Searching for the best lower bound from a fixed number of operators: two C–H σ bonds and one Na–C σ bond of methylsodium with its C–H3, C–H4 and C–H5 bonds stretched to 1.65 Å

Methylsodium (CH₃Na, SMILES [Na]C), with its C–H3, C–H4 and C–H5 bonds stretched from 1.09 to 1.65 Å. Bond lengths in Å: Na–C 2.33. We keep 6 electrons in 6 localized RHF/def2-SVP orbitals, and freeze the other 14. Filled in the mean field: 1 = σ(C–H3), 2 = σ(C–H4), 3 = σ(Na–C). Empty: 4 = σ*(Na–C), 5 = σ*(C–H3), 6 = σ*(C–H4).

Let a_p and b_p remove an up and a down electron from orbital p, and E_pq = a_p†a_q + b_p†b_q. Then H = Σ h_pq E_pq + ½ Σ (pq|rs) (E_pq E_rs − δ_qr E_ps) is defined by these rounded integrals, with h_pq = h_qp and (pq|rs) = (qp|rs) = (rs|pq). Any others are set to zero. That can drop small repulsion integrals. With that and the rounding, this H is only a model of the active space. Energies are in millihartree.
h11 = −2158, h22 = −2159, h33 = −2436, h44 = −1197, h55 = −1970, h66 = −1970, h12 = −76, h13 = −159, h14 = 8, h15 = −325, h16 = −16, h23 = −159, h24 = 8, h25 = −16, h26 = −325, h34 = 284, h35 = −26, h36 = −26, h45 = 32, h46 = 32, h56 = 10
(11|11) = 509, (11|22) = 294, (11|33) = 351, (11|44) = 215, (11|55) = 504, (11|66) = 328, (22|22) = 509, (22|33) = 351, (22|44) = 215, (22|55) = 328, (22|66) = 504, (33|33) = 596, (33|44) = 290, (33|55) = 417, (33|66) = 417, (44|44) = 228, (44|55) = 231, (44|66) = 231, (55|55) = 548, (55|66) = 380, (66|66) = 548
(12|12) = 11, (13|13) = 23, (15|15) = 155, (16|16) = 13, (23|23) = 23, (25|25) = 13, (26|26) = 155, (34|34) = 42, (35|35) = 41, (36|36) = 41, (56|56) = 20
(11|12) = 12, (11|13) = 37, (11|15) = −22, (11|25) = 22, (11|26) = 78, (11|34) = −48, (11|35) = 38, (11|36) = −12, (11|56) = 9, (22|12) = 12, (22|15) = 78, (22|16) = 22, (22|23) = 37, (22|26) = −22, (22|34) = −48, (22|35) = −12, (22|36) = 38, (22|56) = 9, (33|15) = 115, (33|16) = −12, (33|25) = −12, (33|26) = 115, (33|34) = −99, (33|35) = −19, (33|36) = −19, (33|56) = −29, (44|15) = 32, (44|26) = 32, (44|34) = −12, (44|56) = −8, (55|12) = 11, (55|13) = 29, (55|15) = 11, (55|23) = 9, (55|25) = 17, (55|26) = 103, (55|34) = −70, (55|35) = 27, (66|12) = 11, (66|13) = 9, (66|15) = 103, (66|16) = 17, (66|23) = 29, (66|26) = 11, (66|34) = −70, (66|36) = 27
(12|15) = 12, (12|16) = 10, (12|25) = 10, (12|26) = 12, (12|56) = 10, (13|15) = 10, (13|35) = 28, (13|36) = −10, (13|45) = −8, (15|16) = 9, (15|26) = 44, (15|34) = −32, (15|56) = −8, (16|25) = 9, (16|36) = 10, (16|56) = 14, (23|26) = 10, (23|35) = −10, (23|36) = 28, (23|46) = −8, (25|26) = 9, (25|35) = 10, (25|56) = 14, (26|34) = −32, (26|56) = −8, (35|36) = −15, (35|45) = −12, (36|46) = −12

E₀ is the lowest energy of this finite-basis H for 6 electrons with total spin 0. ⟨H⟩ is linear in the moments γ_pq = ⟨E_pq⟩ and Γ(pq|rs) = ⟨E_pq E_rs⟩ − δ_qr γ_ps, the spin-free one- and two-electron reduced density matrices (RDMs). As H is real, we can take the state to be real, with γ_pq = γ_qp and Γ(pq|rs) = Γ(rs|pq) = Γ(qp|sr). Minimizing ⟨H⟩ over all values of the moments that meet a chosen set of necessary conditions is a semidefinite program, and gives a lower bound (the variational 2-RDM method, or bootstrap).

Our operators are the excitations E_pq, the triplet excitations M_pq = √6 b_p†a_q, the singlet pairs S_pq = b_q a_p + b_p a_q, the triplet pairs T_pq = √6 a_q a_p, the hole pairs S† and T†, and c_p = √2 a_p and c†. The square roots only clear fractions. Averaging a state over all directions of its spin leaves γ and Γ unchanged, so we always do so, for trial states too. Then γ and Γ determine the averages of our operators' products. Normal ordering gives
⟨E_pq†E_rs⟩ = δ_pr γ_qs + Γ(qp|rs)
⟨M_pq†M_rs⟩ = 3δ_pr γ_qs − Γ(qp|rs) − 2Γ(qs|rp)
⟨S_pq†S_rs⟩ = Γ(pr|qs) + Γ(ps|qr)
⟨T_pq†T_rs⟩ = Γ(pr|qs) − Γ(ps|qr)

The N-representability conditions that we impose are:
- Sum rules, two for the number of electrons and one for the total spin: Σ γ_pp = 6, Σ_r Γ(pq|rr) = 5γ_pq and Σ_r Γ(pr|rq) = −γ_pq.
- Box bounds: 0 ≤ γ_pp ≤ 2, 0 ≤ Γ(pp|qq) ≤ 4, and any other γ is within ±1 and Γ within ±2.
- ⟨A†A⟩ ≥ 0 for each single operator A above.
- The square O†O has ⟨O†O⟩ ≥ 0 for every real combination O of the operators in a chosen basis, so that their moment matrix ⟨A†B⟩ is positive semidefinite. It has a block for each type of operator, and the constant 1 counts as type E. Complete blocks give the P (S, T), Q (S†, T†) and G (E, M) conditions.

This H is small enough to diagonalize, so we do that first. To make a trial state, we take the main kets of the exact lowest state, and optimize and round their amplitudes. This trial state, which we don't normalize, gives an upper bound. In its kets, pq creates the singlet pair a_p†b_q† + a_q†b_p†, and pp creates a_p†b_p†.
ψ = 200|11 22 33⟩ − 38|11 33 66⟩ − 38|22 33 55⟩ + 11|11 22 34⟩ − 8|11 22 44⟩ − 7|11 24 33⟩ − 7|14 22 33⟩ + 7|33 55 66⟩ − 6|11 22 55⟩ − 6|11 22 66⟩ + 6|11 26 34⟩ + 6|15 22 34⟩ − 5|11 23 66⟩ − 5|13 22 55⟩ + 4|12 33 56⟩ + 3|11 22 56⟩ + 3|11 26 33⟩ + 3|15 22 33⟩ − 2|11 25 33⟩ − 2|11 33 56⟩ − 2|11 34 66⟩ + 2|11 44 66⟩ + 2|13 22 66⟩ − 2|15 26 33⟩ − 2|22 33 56⟩ − 2|22 34 55⟩ + 2|22 44 55⟩ + |11 23 55⟩ + |11 55 66⟩ − |14 26 33⟩ + |14 33 66⟩ − |15 24 33⟩ − |15 34 66⟩ + |22 55 66⟩ + |24 33 55⟩ − |26 34 55⟩
Its energy is U ≈ −8099.253, and its correlation energy, counted from its first ket, is 77. The orbitals hold 1.92, 1.92, 1.98, 0.02, 0.08 and 0.08 electrons. By the gap we mean U minus the lower bound, and by a gain or loss a rise or fall of the lower bound. We also solve with complete blocks beforehand, and use that bound and E₀ to judge our progress and decide when to stop.

We start with the operators that act only within orbitals {1, 2, 5, 6} or {3, 4}:
Complete blocks: c, c†
Block E: all but E13, E14, E23, E24, E31, E32, E35, E36, E41, E42, E45, E46, E53, E54, E63 and E64
Block M: all but M13, M14, M23, M24, M31, M32, M35, M36, M41, M42, M45, M46, M53, M54, M63 and M64
Block S: all but S13, S14, S23, S24, S35, S36, S45 and S46
Block S†: all but S13†, S14†, S23†, S24†, S35†, S36†, S45† and S46†
Block T: T12, T15, T16, T25, T26, T34, T56
Block T†: T12†, T15†, T16†, T25†, T26†, T34†, T56†
The bound is then −9841.

We may add 13 operators, and want the smallest gap. We first choose them greedily. At each step we look for single operators or small groups that would rule out the current minimizer, and shortlist them, mainly by cheap estimates that use ψ. We try each candidate by solving again, and keep the one that raises the bound most per operator. Those that we show or work through are picked afterwards: the winner, and a sample that favours large gains and violations. Choices are made before rounding, and ties or very near ties are broken arbitrarily. Gains, losses and computed bounds follow from the rounded gaps, so a very small gain or loss shows as zero. Moments, matrix entries, weights and other diagnostics are each rounded from unrounded values, so they can disagree in the last digits, or show as zero when small. Numbers are computed in floating point unless they are called proved. Proved bounds are rounded outwards, and the windows between them come from the printed numbers, as do percentages. By the minimizer we mean the optimal moments, taken near their analytic centre if they aren't unique.

The dual solution is a certificate: it writes ⟨H⟩ as the bound plus nonnegative terms, such as weighted squares. A term's slack is its value in ψ, so the slacks add up to the gap and show where the bound, or ψ, falls short. In a tight certificate, an operator's square can therefore have a large weight only if the operator nearly annihilates ψ. A certificate's split into squares isn't unique, so squares that we quote in different places can come from different splits. In tables, O combines the new operators, and perhaps some already in the basis, so that its square has a negative average at the minimizer.

Step 1. The gap is 1742. We try 24 candidates, and show 10.
Terms with most slack, taking at most one from each block: 76(2 + Γ(11|35)) has 152; 76(2 + Γ(22|36)) has 152.
The off-diagonal moments that lower the minimizer's energy most, relative to ψ, are Γ(11|35) = −2 (0.00 in ψ; coefficient 76 in ⟨H⟩, counting every term with this moment), Γ(22|36) = −2 (0.00 in ψ; coefficient 76 in ⟨H⟩), Γ(22|23) = −2 (0.01 in ψ; coefficient 74 in ⟨H⟩) and Γ(11|13) = −2 (0.00 in ψ; coefficient 74 in ⟨H⟩).
add | O | ⟨O†O⟩ | in ψ | gain
E35 | E35 + 0.7 E11 − 0.7 E33 | −5.7 | 0.08 | 449
E36 | E36 + 0.7 E22 − 0.7 E33 | −5.7 | 0.08 | 449
E53 | E53 + 0.9 E11 − 0.9 E33 | −5.3 | 2.0 | 397
M13 | M13 − M15 | −12 | 0.4 | 390
M23 | M23 − M26 | −12 | 0.4 | 390
M32 | M22 − M32 | −12 | 0.1 | 358
M35 | M35 − M55 | −12 | <0.1 | 342
S13 | S13 + 0.8 S15 + 0.8 S66 | −11 | 2.0 | 189
S35 | S35 + S55 | −7.6 | 0.22 | 266
S23† | S23† + S26† | −8.3 | 0.02 | 266
We keep E35, which moves an electron from σ*(C–H3) to σ(Na–C). Since E35 puts an electron into the nearly full σ(Na–C), it nearly annihilates ψ, and its square averages to only 0.0054 there. The new certificate has E35 in the square of E35 + 0.66 E11 + 0.47 E55 − 0.33 E33 + …, with weight 57, and its cross terms with E35 supply all of the coefficient 76 of Γ(11|35) in ⟨H⟩.

Step 2. The gap is 1293. We try 29 candidates, and show 10.
Terms with most slack: 76(2 + Γ(22|36)) has 152; 56(2 + Γ(22|23)) has 112.
(a) The minimizer has Γ(11|13) = −2 (0.00 in ψ; coefficient 74 in ⟨H⟩), γ11 = 1.81, Γ(11|11) = 1.76, Γ(11|33) = 3.41 and Γ(13|31) = −1.70. For O = M11 − M31,
⟨O†O⟩ = [3γ11 − 3Γ(11|11)] + [3γ11 − 2Γ(11|33) − Γ(13|31)] + 6Γ(11|13) = 0.15 + 0.31 − 12.00 = −11.54, against 0.1 in ψ.
Adding M31 would constrain Γ(11|13), Γ(13|55), Γ(11|36), Γ(13|51) and 6 more, whose box-bound terms have slack 112 + 81 + 48 + 40 + 223 = 504. It gains 371.
(b) The minimizer has Γ(36|66) = −2 (0.00 in ψ; coefficient 54 in ⟨H⟩), Γ(33|66) = 0.16, Γ(36|63) = −0.10 and Γ(66|66) = 0.18. For O = S36 + S66,
⟨O†O⟩ = [Γ(33|66) + Γ(36|63)] + 2Γ(66|66) + 4Γ(36|66) = 0.06 + 0.36 − 8.00 = −7.58, against 0.22 in ψ.
Adding S36 would constrain Γ(36|66), Γ(23|66), Γ(33|36), Γ(16|63) and Γ(23|26), whose box-bound terms have slack 108 + 81 + 76 + 40 + 40 = 345. It gains 261.
(c) The minimizer has Γ(22|36) = −2 (0.00 in ψ; coefficient 76 in ⟨H⟩) and Γ(33|36) = 2 (0.00 in ψ; coefficient −38 in ⟨H⟩). For A = E36, B = E22 and C = E33,
⟨A†A⟩ = γ66 + Γ(36|63) = 0.10
⟨A†B⟩ = Γ(22|36) = −2, ⟨B†B⟩ = γ22 + Γ(22|22) = 3.58
⟨A†C⟩ = γ36 + Γ(33|36) = 2.24, ⟨B†C⟩ = Γ(22|33) = 3.40, ⟨C†C⟩ = γ33 + Γ(33|33) = 3.45
So O = A + 0.7B − 0.7C has ⟨O†O⟩ = −5.7, against 0.08 in ψ.
Adding E36 would constrain Γ(22|36), Γ(36|66), Γ(33|36), Γ(11|36) and 2 more, whose box-bound terms have slack 152 + 108 + 76 + 48 + 80 = 464. It gains 451.
Gains from other candidates: E31 → 381; E32 → 378; M13 → 389; M36 → 330; S13† → 251; S23† → 262; T35† → 137.
We keep E36, which moves an electron from σ*(C–H4) to σ(Na–C). Since E36 puts an electron into the nearly full σ(Na–C), it nearly annihilates ψ, and its square averages to only 0.0056 there. The new certificate has E36 in the square of E36 + 0.67 E22 + 0.48 E66 − 0.34 E33 + …, with weight 57, and its cross terms with E36 supply all of the coefficient 76 of Γ(22|36) in ⟨H⟩.

Steps 3 to 13, showing only what we keep:
step | gap | add | O | ⟨O†O⟩ | in ψ | gain
3 | 842 | E31 | E31 + 0.7 E11 − 0.7 E33 | −5.6 | 0.07 | 384
4 | 458 | E32 | E32 + 0.7 E22 − 0.7 E33 | −5.8 | 0.07 | 387
5 | 70.5 | E13 | E13 + 0.9 E15 | −0.76 | 0.15 | 15.8
6 | 54.7 | E23 | E23 + 0.9 E26 | −0.60 | 0.15 | 14.0
7 | 40.7 | M31 | M44 − 0.9 M31 | −0.79 | 0.076 | 5.2
8 | 35.5 | E53 | E25 − 0.7 E36 + 0.5 E35 + 0.2 E53 | −0.054 | 0.063 | 3.3
9 | 32.2 | S13† | S13† + 0.8 S22† + 0.3 S66† | −0.20 | 0.080 | 2.9
10 | 29.31 | E63 | E36 + 0.8 E16 − 0.7 E35 + 0.2 E55 + 0.2 E63 − 0.1 E53 | −0.030 | 0.065 | 1.65
11 | 27.66 | M32 | M32 − 0.9 M44 + 0.7 M34 | −0.87 | 0.065 | 1.88
12 | 25.78 | M36 | M33 + M36 + 0.9 M34 | −0.28 | 0.046 | 1.49
13 | 24.29 | T36 | T34 + 0.6 T36 | −0.15 | 0.092 | 1.44

With 13 operators added, the bound is −8122.10 and the gap is 22.85.

Later choices can make earlier ones redundant, so we next try swaps. We take out each of the added operators in turn, try up to 20 likely others in its place, and list the best of them. For up to seven rounds we make the best swap, unless it gains very little. After the first round, a table may show only the best swap and a random sample of the others.

Swap 1. The gap is 22.85.
Terms with most slack: the square of E15 + 0.9 E26 + 0.8 E33 − 1.14 + … with weight 82 has 5; the square of c4 + 0.46 c5 + 0.14 c6 + 0.08 c1 + … with weight 71 has 2.8.
take out | gap without it | put in | gap then
E13 | 26.72 | M35 | 24.36
E23 | 24.85 | M23 | 23.44
E31 | 30.8 | M13 | 26.80
E32 | 37.4 | M23 | 29.12
E35 | 68.6 | M35 | 32.4
E36 | 39.0 | M23 | 28.74
E53 | 25.37 | S23 | 24.10
E63 | 24.58 | T24 | 23.34
M31 | 25.14 | T14 | 23.29
M32 | 25.40 | T24 | 22.47
M36 | 25.78 | S23† | 24.30
S13† | 24.61 | M35 | 22.98
T36 | 24.29 | M23 | 23.48
Without M32, the minimizer has Γ(24|43) = −0.29 (−0.01 in ψ; coefficient 0 in ⟨H⟩), Γ(22|44) = 0.08, Γ(23|44) = 0.00, Γ(24|42) = −0.04, Γ(33|44) = 0.05 and Γ(34|43) = 0.01. For O = T34 − 0.9 T24,
⟨O†O⟩ = [Γ(33|44) − Γ(34|43)] + 0.81[Γ(22|44) − Γ(24|42)] − 1.8[Γ(23|44) − Γ(24|43)] = 0.04 + 0.10 − 0.52 = −0.38, against 0.031 in ψ.
We swap M32 for T24.

Swap 2. The gap is 22.47.
Slack in each block or other part of the certificate, leaving out any that rounds to zero: E 13.6, M 2.6, S 1.1, S† 1.7, T 0.7, T† 0.1, c 2.7.
take out | gap without it | put in | gap then
E13 | 25.83 | M35 | 23.78
E23 | 24.67 | M32 | 23.63
E31 | 31.1 | M13 | 27.58
E32 | 34.2 | M23 | 28.61
E35 | 78.8 | S35† | 35.1
E36 | 45.3 | M23 | 31.3
E53 | 24.86 | S23 | 23.47
E63 | 24.22 | S23 | 23.14
M31 | 26.54 | T14 | 22.92
M36 | 26.35 | S36† | 23.59
S13† | 24.18 | M35 | 22.80
T24 | 25.40 | M32 | 22.85
T36 | 24.60 | T24† | 23.68
These swaps would gain very little, if anything, so we stop.

A greedy search favours the blocks that it has already opened. So for each block that lacks more than 6 operators at the start, we also try filling it first, and using the others only once it stops gaining. In both stages we undo any last steps that gain little per operator. These are the operators picked, with the gap after each:
Block E first: E35 → 1293; E36 → 842; E31 → 458; E32 → 70.5; E13 → 54.7; E23 → 40.7; E63 → 37.5; E24 → 34.5; E53 → 32.1; E14 → 29.80; E54 → 29.05; E64 → 20.96; E45 → 20.32.
Block M first: M23 → 1352; M13 → 926; M36 → 555; M35 → 188.7; M31 → 139.9; M32 → 98.8; M14 → 72.5; M24 → 52.5; M63 → 48.4; M53 → 44.3; M41 → 43.5; M42 → 41.7; E31 → 37.9.
Block S first: S35 → 1476; S36 → 1217; S13 → 1034; S23 → 854; S14 → 816; S24 → 783; E23 → 490; E13 → 184.3; E36 → 137.9; E35 → 77.2; E31 → 53.9; E32 → 30.9; S13† → 28.98.
Block S† first: S35† → 1470; S36† → 1191; S13† → 914; S23† → 635; E35 → 345; E36 → 52.2; T35† → 45.5; T36† → 38.9; T35 → 34.5; T36 → 29.52; E53 → 27.71; E63 → 25.67; E13 → 24.58.
Block T first: we find no operator or small group in it that is worth adding.
Block T† first: we find no operator or small group in it that is worth adding.
We also try a beam search, with a tighter shortlist. It extends each basis by only its most promising candidates, and keeps the best four such bases of each size, counting those with equal gaps as one. It picks these, with the gap after each: E35 → 1293; E36 → 842; E31 → 458; E32 → 70.5; E13 → 54.7; E23 → 40.7; M31 → 35.5; E53 → 32.2; E63 → 29.54; M32 → 27.44; S23† → 25.78; M35 → 24.29; T35 → 22.84.

We can also work downwards, by completing blocks and then repeatedly dropping the new operators that the certificate needs least, until few enough are left:
blocks completed | new operators | gap with them all | left after pruning | gap
E | 16 | 18.92 | E13, E14, E23, E24, E31, E32, E35, E36, E45, E53, E54, E63, E64 | 20.32
all | 64 | 9.20 | E13, E23, E35, E36, E64, M54, S13†, S23†, S35†, S36†, T14†, T35†, T36† | 30.1
We also try completing block M, but even that doesn't beat the greedy choice, so we don't prune it.

The best choice that we kept is E13, E14, E23, E24, E31, E32, E35, E36, E45, E53, E54, E63 and E64, with a gap of 20.32 against the greedy 22.85. It has 8 operators in common with the greedy choice.

Completing every block, which gives all of P, Q and G, would leave a gap of 9.20. Adding the T1 and T2 conditions as well, ⟨O†O + OO†⟩ ≥ 0 for every cubic O, would leave 1.742.

The sum-of-squares certificate for the conditions that we chose, rounded to rational numbers and verified in exact arithmetic, proves E₀ ≥ −8119.58. These are some of its main squares:
weight | operator | slack
216 | E15 + 0.29 E33 + 0.27 E66 − 0.64 + … | 1.9
206 | E26 + 0.28 E55 + 0.24 E33 − 0.57 + … | 1.6
126 | E11 + 0.83 E55 + 0.61 E31 − 2.22 + … | 1.2
123 | E22 + 0.81 E66 + 0.59 E32 − 1.99 + … | 1.5
21 | S66 − 0.66 S34 + 0.27 S15 + 0.22 S22 + … | 0.6
16 | M15 − 0.78 M33 + 0.57 M26 − 0.31 M44 + … | 0.4
The sum E11 + E55 counts the electrons in σ(C–H3) and σ*(C–H3) together, and that number fluctuates much less than its parts: its variance is 0.0082 in ψ, against 0.14 for E11 alone.
The sum E22 + E66 counts the electrons in σ(C–H4) and σ*(C–H4) together, and that number fluctuates much less than its parts: its variance is 0.0086 in ψ, against 0.14 for E22 alone.
To see why S66 and S22 go together, note that S66|11 33 66⟩ = S22|11 22 33⟩. These kets have amplitudes −38 and 200 in ψ, so they cancel in S66 + 0.19 S22. Its square averages to 0.0092 in ψ, against 0.15 for S66 alone.

With the trial state, we have proved −8119.58 ≤ E₀ ≤ −8099.25, a window of 20.33, or 26% of ψ's correlation energy. Our earlier diagonalization gave E₀ ≈ −8100.74, so the lower bound is off by 18.84 and the upper by 1.49.